Extinction rate of a population with one-way infection, coalescence and pair reproduction

Each site of an infinite chain is empty (0) or holds a particle (1). Strings of adjacent sites change as follows:
1 → 0 at rate 1
10 → 11 at rate 1
11 → 10 and 11 → 01 at rate 0.5 each
110 → 111 and 011 → 111 at rate 0.5 each
Bound the gap α above the empty state: the supremum of the rates at which the mean particle number decays exponentially from every finite start.

Bounds are rounded outwards (lower ones down, upper ones up). The percentage width comes from the printed bounds.

Let [w] count the occurrences of a pattern w, with * for any site, and let a prime denote the expected rate of change. Empty sites can be eliminated, as in [10] = [1] − [11]. Then
[1]′ = −[11] − [111]
[11]′ = [1] − 3[11] + [1*1] − 3[111] + 0.5[1*11] + 0.5[11*1] − [1111]
[1*1]′ = 2[11] − 2[1*1] − 3[111] + [1**1] − 0.5[1*11] − 1.5[11*1] + 0.5[1**11] − 0.5[1*111] + 0.5[11**1] − 0.5[111*1]
[111]′ = 2[11] + [1*1] − 8[111] + 1.5[1*11] + 0.5[11*1] − 3[1111] + [11*11] − [11111]

Lower bounds. These equations need not close. It is enough to find a combination F, at least a multiple of the particle number, with F′ ≤ −γF in every finite configuration; then α ≥ γ.
- F = [1] has F′ = −[11] − [111]. On the configurations 1, 11, 101, 111, 1001, 1011, 1101, 1111, −F′/F is 0, 0.50, 0, 1.00, 0, 0.33, 0.33, 1.25. In general −F′ = [11] + [111] ≥ 0, which does not show decay.
- F = 50[1] − 19[11] = 31[1] + 19[01] has F′ = −19[1] + 7[11] − 19[1*1] + 7[111] − 9.5[1*11] − 9.5[11*1] + 19[1111]. On the configurations 1, 11, 101, 111, 1001, 1011, 1101, 1111, −F′/F is 0.38, 0.38, 0.57, 0.49, 0.38, 0.60, 0.60, 0.55. In general −F′ − 0.38F = 0.22[11] + 19[101] + 12[111] + 9.5[1011] + 9.5[1101] ≥ 0, so α ≥ 0.38.
- F = 50[1] − 22[11] − 10[1*1] + 7[111] = 25[1] + 15[01] + 10[001] + 3[011] has F′ = −22[1] + 10[11] + 5[1*1] − 10[111] − 10[1**1] + 4.5[1*11] + 7.5[11*1] + [1111] − 5[1**11] + 5[1*111] − 5[11**1] + 7[11*11] + 5[111*1] − 7[11111]. On the configurations 1, 11, 101, 111, 1001, 1011, 1101, 1111, −F′/F is 0.44, 0.44, 0.43, 0.50, 0.54, 0.48, 0.45, 0.51. In general −F′ − 0.42F = 0.2[1] + 0.84[11] + 2.46[111] + 3[0111] + 10.8[1001] + 5.5[1011] + 1.7[1101] + 0.8[01000] + 5[10011] + 4.2[11001] + 3[11011] ≥ 0, so α ≥ 0.42.

Upper bounds. Ending the process once its particles span more than 3 sites only speeds the decay. The shapes 1, 11, 101, 111 then have the generator G = [[−2,1,0,0], [3,−5,0,2], [2,0,−4,1], [0,3,2,−7]]. The vector f = (32, 36, 29, 27) has −Gf = (28, 30, 25, 23) ≤ 0.875f, so α ≤ 0.875. Widths 2, 4, 6, 9, 12 with f optimized give 1.21, 0.688, 0.541, 0.482, 0.4700 (the last in 4 s).

An F with F′ ≥ −γF likewise gives α ≤ γ. Linear programs over the patterns up to each length, verified in integers, give:
length | α ≥ | α ≤ | seconds
1 | none | 2.00 | 0.2
2 | 0.381 | 0.838 | 0.2
3 | 0.444 | 0.616 | 0.2
4 | 0.4618 | 0.544 | 0.2
5 | 0.4654 | 0.508 | 0.3
6 | 0.4663 | 0.490 | 0.7
8 | 0.4667 | 0.4743 | 11

So 0.4667 ≤ α ≤ 0.4700, a width of 0.70% of the upper bound. Of the lengths tried, 2 is the first to prove exponential extinction.